Weighted clusters for a Kitaev–Heisenberg-type model on the martini lattice, K = (1, 1), J = 0.1

Spins 1/2 with Pauli matrices σ = (X, Y, Z) sit on the infinite martini lattice (a honeycomb lattice with every other site replaced by a triangle). Its 2D cell has four sites (A1 to A3, B), and B(−1,0) is B shifted by (−1,0) cells. Each cell's six bonds form two symmetry classes:
class 1, K₁ = 1: x-bond A1–A3; y-bond A1–A2; z-bond A2–A3 (making triangles)
class 2, K₂ = 1: x-bond A2–B; y-bond A3–B(−1,0); z-bond A1–B(0,−1) (making three-arm stars)
H = Σ K σᵞᵢσᵞⱼ + J Σ σᵢ·σⱼ counts each bond once, with J = 0.1. Here γ is the bond's own axis. Bound the ground-state energy per site, e.

Bounds are rounded outwards (lower ones down, upper ones up). Unless stated otherwise, gaps and percentages come from the printed numbers.

Let k₁, k₂ be the means of ⟨σᵞσᵞ⟩ over each class and c₁, c₂ those of ⟨σ·σ⟩ over each class. Then e = 0.75 k₁ + 0.75 k₂ + 0.075 c₁ + 0.075 c₂. A symmetry that permutes the bonds' axes permutes X, Y and Z with them, by a rotation that includes time reversal if the permutation is odd. One bond is diagonal in Bell states, with levels −1.3, −0.9, 1.1, 1.1. Term by term, e ≥ −(3/2) × 1.3 = −1.9500.

Any state bounds e from above. These repeat a unit along the given cell vectors, perhaps with commuting or disjoint gates on top, so that interval arithmetic can evaluate them on the infinite lattice.
optimized unit | repeated by | e ≤
16 unentangled spins | (2,0) (0,2) | −0.6019
eight spins with 12 commuting gates exp(−iθSᶻSᶻ), one a bond, in local axes | (1,0) (1,−2) | −0.8604
one 16-site cluster | (2,0) (0,2) | −0.8574
one 16-site cluster joined by three 4-site gates | (2,0) (0,2) | −0.8928

For Anderson's cluster bound, spread one cell's total couplings, 3 for k₁, 3 for k₂, 0.3 for c₁ and 0.3 for c₂, over the matching terms in a cluster, to make an operator W. Averaged over its symmetry copies, ⟨W⟩ = 4e in the ground state, so e ≥ λ/4 for its lowest eigenvalue λ. The weights can be tuned, and other terms added with weights that cancel over equivalent places, since neither changes that average. These are five of 37 clusters tried with tuned weights, each the best trade-off of bound and simplicity in its size range, except III, picked as a weaker contrast:
I, A1 with its three neighbours and two further sites: A1, B(0,−1), A2, A3, A2(0,−1), A3(1,−1)
II, A1 with its three neighbours and four further sites: A1, B(0,−1), A2, A3, A2(0,−1), A3(1,−1), B, B(−1,0)
III, a 9-site ring: A1, A3, B(−1,0), A2(−1,0), A1(−1,0), B(−1,−1), A3(0,−1), A2(0,−1), B(0,−1)
IV, A1 with its three neighbours and six further sites: A1, B(0,−1), A2, A3, A2(0,−1), A3(1,−1), B, B(−1,0), A1(0,1), A1(−1,1)
V, a class-1 triangle with its three neighbours and six further sites: A1, A2, A3, B, B(−1,0), B(0,−1), A1(0,1), A2(−1,0), A2(0,−1), A3(1,0), A1(−1,1), A3(1,−1)

The table has certified lower bounds on e, with the number of free weights in brackets. The gap is from a row's best bound to the best trial state's energy, relative to that energy's magnitude, 0.8928.
cluster | sites | bonds by class | equal weights | tuned weights | added pair terms | added four-site terms | gap | seconds
I | 6 | 3+3 | −1.0123 | −0.9874 (4) | −0.9832 (11) | −0.9801 (18) | 9.8% | 0.2
II | 8 | 3+5 | −1.0125 | −0.9691 (6) | −0.9585 (24) | not run | 7.4% | 0.7
III | 9 | 3+6 | −1.2252 | none free | −1.2128 (1) | none free | 36% | 0.4
IV | 10 | 3+7 | −1.0336 | −0.9663 (8) | −0.9491 (44) | not run | 6.3% | 5
V | 12 | 3+9 | −0.9896 | −0.9470 (2) | −0.9369 (7) | not run | 4.9% | 6
On V, tuned weights close 44% of the gap from −0.9896 and added pair terms 10%. The 8 sites of II beat the 9 of III by 0.2543.

Number the sites of V from 1 to 12. Each row's terms share its weight evenly.
for | terms | equal weight | mean in a ground state of that W | tuned weight
k₁ | 1–2, 1–3, 2–3 | 3 | −0.557 | 3
k₂ | 1–6, 2–4, 3–5 | 1 | −0.289 | 1.9
k₂ | 4–7, 4–10, 5–8, 5–11, 6–9, 6–12 | 2 | −0.663 | 1.1
c₁ | 1–2, 1–3, 2–3 | 0.3 | −0.667 | 0.3
c₂ | 1–6, 2–4, 3–5 | 0.1 | −1.252 | 0.1
c₂ | 4–7, 4–10, 5–8, 5–11, 6–9, 6–12 | 0.2 | −1.730 | 0.2
Equal weights let k₂ be −0.663 on 4–7 but −0.289 on the equivalent 1–6. Tuning gives these two terms the weights 0.18 and 0.63, and both means become −0.533 in a mixture of the tuned W's lowest states. With these rounded weights, interval Cholesky factorization proves W ≥ −3.7898, so e ≥ −0.9475. The table's −0.9470 comes from a separate certificate, with the weights tuned to seven decimals.

That optimum still tells apart operators that the lattice makes equivalent. Added terms equalize the sets (a) and (b) in turn, each the best of up to four tried, using four of the five further free weights.
set | added terms | mean just before its turn | weight
(a) | X₁X₉, X₃X₈, Y₁Y₁₂, Y₂Y₁₀, Z₂Z₇, Z₃Z₁₁ | 0.299 | −0.24
(a) | X₂X₁₀, X₂X₇, Y₃Y₈, Y₃Y₁₁, Z₁Z₉, Z₁Z₁₂ | 0.277 | −0.2
(a) | X₉X₁₂, X₈X₁₁, Y₇Y₁₀, Y₉Y₁₂, Z₇Z₁₀, Z₈Z₁₁ | 0.408 | 0.44
(b) | X₁X₆, X₃X₅, Y₁Y₆, Y₂Y₄, Z₂Z₄, Z₃Z₅ | −0.501 | −0.2
(b) | X₄X₇, X₄X₁₀, Y₅Y₈, Y₅Y₁₁, Z₆Z₉, Z₆Z₁₂ | −0.539 | −0.63
(b) | X₅X₁₁, X₆X₁₂, Y₄Y₇, Y₆Y₉, Z₅Z₈, Z₄Z₁₀ | −0.463 | 0.83
The six earlier weights are now 3, 2.14, 0.86, 0.3, 0.1, 0.2. With this rounding, W ≥ −3.7480, so e ≥ −0.9370, a gain of 0.0105. With unrounded weights, the two steps bring 10% and 90% of the gain. The table's −0.9369 comes from a separate certificate, with all seven free weights tuned to seven decimals.

The best lower bound is the table's entry for V with added pair terms, whose certificate isn't printed. So −0.9369 ≤ e ≤ −0.8928, which is 0.2909 to 0.3350 below the unentangled state's −0.6019. Diagonalizing 16 sites with periods (2,0) (0,2) gives an uncertified −0.9183.
uncertified mean | optimum of cluster V | best trial state | difference × coefficient in e
k₁ | −0.5037 | −0.4774 | 0.0197
k₂ | −0.5307 | −0.5081 | 0.0170
c₁ | −0.6448 | −0.5947 | 0.0038
c₂ | −1.5033 | −1.4560 | 0.0035
The last column adds up to 0.0440, which differs from cluster V's gap of 0.0441 owing to rounding.

Retuning cluster IV, without added terms, at other values of J gives these bounds, beside its uncertified means:
J | e ≥ | k₁ | k₂ | c₁ | c₂
−0.5 | −0.9600 | −0.31 | −0.54 | 0.31 | 0.54
−0.3 | −0.8547 | −0.43 | −0.55 | 0.02 | 0.51
−0.1 | −0.8064 | −0.51 | −0.56 | −0.35 | 0.46
0.3 | −1.3115 | −0.48 | −0.55 | −0.78 | −1.60
0.5 | −1.6733 | −0.46 | −0.55 | −0.84 | −1.60
0.9 | −2.4177 | −0.42 | −0.55 | −0.89 | −1.61
Used as a trial state at another J, the original ground state has energy e + (0.75 c₁ + 0.75 c₂)(J − 0.1), which can't be below that row's bound. Since e ≤ −0.8928, J = 0.9 gives 0.75 c₁ + 0.75 c₂ ≥ (−2.4177 + 0.8928)/0.8 ≥ −1.907 and J = −0.1 gives 0.75 c₁ + 0.75 c₂ ≤ (−0.8064 + 0.8928)/(−0.2) ≤ −0.432.